Casimir bounds for a Heisenberg magnet in a field on an infinite diamond chain

Site i has spin sᵢ and spin vector Sᵢ (ħ = 1). H is the sum of h over all shifts of the site numbers by multiples of 3. Enclose the ground-state energy per cell, e₀, for
  (a) h = 2S₁·S₂ + 2S₁·S₃ + S₂·S₃ + 2S₂·S₄ + 2S₃·S₄ − 8(S₁ᶻ + S₂ᶻ + S₃ᶻ), with all spins 1
  (b) h = 2S₁·S₂ + 2S₁·S₃ + 3S₂·S₃ + 2S₂·S₄ + 2S₃·S₄ − 3(S₁ᶻ + S₂ᶻ + S₃ᶻ), with all spins 1/2

Bounds are rounded outwards (lower ones down, upper ones up). Percentages come from the rounded numbers as printed.

(a) Giving each term its own lowest eigenvalue, e₀ ≥ −42. Larger blocks can do better, and the addition of angular momenta solves some of them. Translates of a term count as the same term.

Two groups of sites whose spins add up to p and q have, at total spin S, a scalar product of at least [S(S+1) − p(p+1) − q(q+1)]/2. When a block's field μ equals one of its allowed values of S, S(S+1)/2 − μS is least there. Allowing single bonds to take shares of the field, write h as the sum of the left sides in
  −S₂·S₃ ≥ −1
  2[S₄·S₂ − (S₂ + S₄)ᶻ] ≥ 2[(2 − 2·2)/2 − 1] = −4
  2[S₄·S₃ − (S₃ + S₄)ᶻ] ≥ −4
  2[S₁·S₂ − (S₁ + S₂)ᶻ] ≥ −4
  2[S₁·S₃ − (S₁ + S₃)ᶻ] ≥ −4
  2[S₂·S₃ − 2(S₂ + S₃)ᶻ] ≥ 2[(6 − 2·2)/2 − 4] = −6
The shared terms add up: −1 + 2 = 1 for S₂·S₃; −2 − 2 − 2 − 2 = −8 for S₁ᶻ; −2 − 2 − 2·2 = −8 for S₂ᶻ, S₃ᶻ. So e₀ ≥ −23.

Allowing stars (a site with some of its neighbours), write h as the sum of the left sides in
  (1/2)[S₄·S₂ − (S₂ + S₄)ᶻ] ≥ (1/2)[(2 − 2·2)/2 − 1] = −1
  (1/2)[S₄·S₃ − (S₃ + S₄)ᶻ] ≥ −1
  (1/2)[S₁·S₂ − (S₁ + S₂)ᶻ] ≥ −1
  (1/2)[S₁·S₃ − (S₁ + S₃)ᶻ] ≥ −1
  S₂·S₃ − (S₂ + S₃)ᶻ ≥ (2 − 2·2)/2 − 1 = −2
  (3/2)[S₄·(S₂ + S₅) − 2(S₂ + S₄ + S₅)ᶻ] ≥ (3/2)[(6 − 2 − 6)/2 − 4] = −15/2
  (3/2)[S₄·(S₃ + S₆) − 2(S₃ + S₄ + S₆)ᶻ] ≥ −15/2
Here 1/2 + 3/2 = 2 for S₂·S₄, S₃·S₄, S₁·S₂, S₁·S₃; −1/2 − 1/2 − 1/2 − 1/2 − (3/2)·2 − (3/2)·2 = −8 for S₁ᶻ; −1/2 − 1/2 − 1 − (3/2)·4 = −8 for S₂ᶻ, S₃ᶻ. So e₀ ≥ −21.

Over all pairs of a group with total spin S, Σ Sᵢ·Sⱼ = [S(S+1) − Σ sᵢ(sᵢ+1)]/2. Allowing fully connected groups, write h as the sum of the left sides in
  S₄·(S₂ + S₃) − 2(S₂ + S₃ + S₄)ᶻ ≥ (6 − 2 − 6)/2 − 4 = −5
  S₄·(S₂ + S₅) − 2(S₂ + S₄ + S₅)ᶻ ≥ −5
  S₄·(S₃ + S₆) − 2(S₃ + S₄ + S₆)ᶻ ≥ −5
  S₁·S₂ + S₁·S₃ + S₂·S₃ − 2(S₁ + S₂ + S₃)ᶻ ≥ (6 − 3·2)/2 − 4 = −4
Here 1 + 1 = 2 for S₂·S₄, S₃·S₄, S₁·S₂, S₁·S₃; −1·2 − 1·2 − 1·2 − 1·2 = −8 for S₁ᶻ; −1·2 − 1·4 − 1·2 = −8 for S₂ᶻ, S₃ᶻ. So e₀ ≥ −19. Allowing bipartite blocks (two groups with every bond between them) gains nothing.

For an upper bound, take the state, repeated every six sites, with
  S₅ + S₈ + S₉ + S₁₂ (spin 4) and S₇ + S₁₀ (spin 2) coupled to spin 4 up, with scalar product −3 and ⟨S₅ᶻ⟩ = ⟨S₈ᶻ⟩ = ⟨S₉ᶻ⟩ = ⟨S₁₂ᶻ⟩ = 17/20, ⟨S₇ᶻ⟩ = ⟨S₁₀ᶻ⟩ = 3/10
In a group of sites at its largest spin p, Sᵢ acts as sᵢ/p times the group's spin, and an inner bond gives sᵢsⱼ. The moments follow from a rule: if spins p and q are coupled to total spin S with Sᶻ = S, the first has the mean z component [S(S+1) + p(p+1) − q(q+1)]/(2S + 2). A bond between separate factors of the state gives ⟨Sᵢᶻ⟩⟨Sⱼᶻ⟩. Two cells give e₀ ≤ [2·(−3/8) + 2·(−3/8) + 1 + 2·(−3/8) + 2·(−3/8) + 2·(3/10)·(17/20) + 2·(−3/8) + (17/20)·(17/20) + 2·(−3/8) + 2·(17/20)·(3/10) − 8·4]/2 ≤ −16.8787.

Hence −19 ≤ e₀ ≤ −16.8787, a gap of 13% of the trial energy's depth below the spectrum's mean (at 0). A ring of 6 sites gives −18.000 (uncertified).

(b) Term by term, e₀ ≥ −51/4.

If the spins of two groups of sites add up to p ≥ q, the scalar product of their spin vectors is at least −q(p + 1). Allowing single bonds to take shares of the field, write h as the sum of the left sides in
  (1/2)S₄·S₂ ≥ −(1/2)·(1/2)·(3/2) = −3/8
  (3/2)[S₄·S₂ − (S₂ + S₄)ᶻ] ≥ (3/2)[(2 − 2·(3/4))/2 − 1] = −9/8
  2S₄·S₃ ≥ −2·(1/2)·(3/2) = −3/2
  2S₁·S₂ ≥ −3/2
  (1/2)S₁·S₃ ≥ −3/8
  (3/2)[S₁·S₃ − (S₁ + S₃)ᶻ] ≥ −9/8
  (3/2)S₂·S₃ ≥ −(3/2)·(1/2)·(3/2) = −9/8
  (3/2)[S₂·S₃ − (S₂ + S₃)ᶻ] ≥ −9/8
Here 1/2 + 3/2 = 2 for S₂·S₄, S₁·S₃; −3/2 − 3/2 = −3 for S₁ᶻ, S₂ᶻ, S₃ᶻ; 3/2 + 3/2 = 3 for S₂·S₃. So e₀ ≥ −33/4 = −8.25.

Allowing stars, write h as the sum of the left sides in
  (3/4)[S₄·S₂ − (S₂ + S₄)ᶻ] ≥ (3/4)[(2 − 2·(3/4))/2 − 1] = −9/16
  (3/4)[S₄·S₃ − (S₃ + S₄)ᶻ] ≥ −9/16
  (3/4)[S₁·S₂ − (S₁ + S₂)ᶻ] ≥ −9/16
  (3/4)[S₁·S₃ − (S₁ + S₃)ᶻ] ≥ −9/16
  (3/2)[S₂·S₃ − (S₂ + S₃)ᶻ] ≥ −9/8
  (1/2)S₄·(S₂ + S₃ + S₅ + S₆) ≥ −(1/2)·(1/2)·3 = −3/4
  (3/4)S₂·(S₁ + S₃ + S₄) ≥ −(3/4)·(1/2)·(5/2) = −15/16
  (3/4)S₃·(S₁ + S₂ + S₄) ≥ −15/16
Here 3/4 + 1/2 + 3/4 = 2 for S₂·S₄, S₃·S₄, S₁·S₂, S₁·S₃; −3/4 − 3/4 − 3/4 − 3/4 = −3 for S₁ᶻ; −3/4 − 3/4 − 3/2 = −3 for S₂ᶻ, S₃ᶻ; 3/2 + 3/4 + 3/4 = 3 for S₂·S₃. So e₀ ≥ −6.

Allowing fully connected groups, write h as the sum of the left sides in
  (1/2)S₄·(S₂ + S₃ + S₅ + S₆) ≥ −3/4
  (3/2)[S₁·S₂ + S₁·S₃ + S₂·S₃ − (3/2)(S₁ + S₂ + S₃)ᶻ] ≥ (3/2)[(15/4 − 3·(3/4))/2 − 9/4] = −9/4
  S₂·S₃ + S₂·S₄ + S₃·S₄ ≥ (3/4 − 3·(3/4))/2 = −3/4
  (1/2)[S₂·S₃ + S₂·S₄ + S₃·S₄ − (3/2)(S₂ + S₃ + S₄)ᶻ] ≥ (1/2)[(15/4 − 3·(3/4))/2 − 9/4] = −3/4
Here 1/2 + 1 + 1/2 = 2 for S₂·S₄, S₃·S₄; 1/2 + 3/2 = 2 for S₁·S₂, S₁·S₃; 3/2 + 1 + 1/2 = 3 for S₂·S₃; −(3/2)·(3/2) − (1/2)·(3/2) = −3 for S₁ᶻ, S₂ᶻ, S₃ᶻ. So e₀ ≥ −9/2 = −4.5. Allowing bipartite blocks gains nothing.

For an upper bound, take the state, repeated every three sites, with
  the singlet S₂·S₃ = −3/4
  S₁ᶻ = 1/2
This gives ⟨h⟩ = 3·(−3/4) − 3·(1/2) = −15/4 = −3.75.

Hence −4.5 ≤ e₀ ≤ −3.75, a gap of 20% of the trial energy's depth below the spectrum's mean (at 0). A ring of 12 sites gives −3.750.